Three different atoms in a one-dimensional trap

Atoms A, B and C of masses 1, 1 and 6 move on a continuous line, each in a harmonic trap with ħ = ω = 1. Pairs repel by gδ(x − x′), with g(AB) = 2, g(AC) = 10 and g(BC) = 3. E is the second level of even parity of the internal motion, without the centre of mass's ½.

Bounds are rounded outwards (lower ones down, upper ones up). Gaps come from the printed numbers.

In mass-scaled coordinates this is a plane oscillator, where a pair of reduced mass μ makes a δ line of strength γ = g√μ: 2√(1/2) = 1.4142 for AB, 10√(6/7) = 9.2582 for AC and 3√(6/7) = 2.7775 for BC. Each ordering fills a wedge of angle φ, with cos²φ = (1/2) × (6/7)/1² = 3/7 (49.11°) for BAC, cos²φ = (1/2) × (6/7)/1² = 3/7 (49.11°) for ABC and cos²φ = (6/7) × (6/7)/6² = 1/49 (81.79°) for ACB. Free levels are 1, 3, 3, 3, 5, 5, 5, 5, …, and hard cores on all three pairs give 1 + 180°/49.11° in BAC, so 3 ≤ E ≤ 4.666.

In the free states with (2, 0), (1, 1) and (0, 2) quanta along and across AB, √π V = 1.4142 × [[1, 0, 0], [0, 0, 0], [0, 0, 1/2]] + 9.2582 × [[17/49, 0.1000, 18/49], [0.1000, 36/49, 0.2499], [18/49, 0.2499, 41/98]] + 2.7775 × [[17/49, −0.1000, 18/49], [−0.1000, 36/49, −0.2499], [18/49, −0.2499, 41/98]] ≈ [[5.590, 0.648, 4.421], [0.648, 8.843, 1.620], [4.421, 1.620, 5.742]], with eigenvalues 1.183, 7.787 and 11.206, so first order estimates 3 + 1.183/√π = 3.667.

Weinstein weakens each line by letting it act on only n Hermite modes. With G their free resolvent, each negative eigenvalue of 1/γ + G(ε) is a level lifted above ε. Take ε = 3.14 and the mode exp(−x²/2), which leaves 2.64 for the motion across. On one line G = Γ(−1.07)/2Γ(−0.57) = −1.9308. Between lines √π G = Σⱼ C(2j, j) 4⁻ʲ cos²ʲφ/(2j + 1 − ε):
AB and AC: −1/2.14 − (3/14)/0.14 + (27/392)/1.86 + (135/5488)/3.86 + 0.00922/5.86 + …, so the whole series gives G = −1.1014
AB and BC: −1/2.14 − (3/14)/0.14 + (27/392)/1.86 + (135/5488)/3.86 + 0.00922/5.86 + …, so G = −1.1014
AC and BC: −1/2.14 − (1/98)/0.14 + (3/19208)/1.86 + 2.66×10⁻⁶/3.86 + 4.74×10⁻⁸/5.86 + …, so G = −0.3047.
On AB, AC and BC, 1/γ + G = [[0.7071 − 1.9308, −1.1014, −1.1014], [−1.1014, 0.1080 − 1.9308, −0.3047], [−1.1014, −0.3047, 0.3600 − 1.9308]], with eigenvalues −3.22, −1.39 and −0.0028. Of four free levels under 3.14, one can stay, so E ≥ 3.14. At 3.19, [[−0.683, −0.868, −0.868], [−0.868, −1.282, −0.288], [−0.868, −0.288, −1.030]] lifts two of four, too few.

Rayleigh–Ritz with polynomials in each wedge's polar coordinates gives upper bounds. Gaps are relative to the shift from 3, about 0.484.
n | trial functions | lower | upper | gap | time
1 | 7 | 3.14 | 4.24 | 227% | 60 ms
2 | 19 | 3.480 | 3.505 | 5.2% | 70 ms
4 | 61 | 3.48360 | 3.48419 | 0.12% | 90 ms
8 | 127 | 3.48401 | 3.48418 | 0.035% | 0.13 s
16 | 271 | 3.484124 | 3.484171 | 0.0097% | 0.31 s
32 | 433 | 3.484155 | 3.484171 | 0.0033% | 0.67 s
So 3.484155 ≤ E ≤ 3.484171. Eight modes give 3.060 without AB (whose trial ⟨V⟩ is 0.403), 3.408 without AC (whose trial ⟨V⟩ is 0.010) and 3.415 without BC (whose trial ⟨V⟩ is 0.040).

The same methods enclose the other low levels of this symmetry.
level | free | bounds (lower at n = 8) | all cores hard
lowest | 1 | [2.8480, 2.8493] | 1 + 180°/81.79° ≈ 3.201 in ACB
third | 3 | [4.346645, 4.346662] | 1 + 180°/49.11° ≈ 4.665 in ABC
fourth | 3 | [4.7571, 4.7614] | 3 + 180°/81.79° ≈ 5.201 in ACB
fifth | 5 | [5.172824, 5.172833] | 1 + 360°/81.79° ≈ 5.402 in ACB
sixth | 5 | [5.42215, 5.42252] | 3 + 180°/49.11° ≈ 6.665 in BAC

Scaling all couplings:
g(AB), g(AC), g(BC) | lower at n = 16 | upper
0.2, 1, 0.3 | 3.0615179 | 3.0615180
1, 5, 1.5 | 3.2554908 | 3.2555008
4, 20, 6 | 3.852370 | 3.852409
20, 100, 30 | 4.4639010 | 4.4639015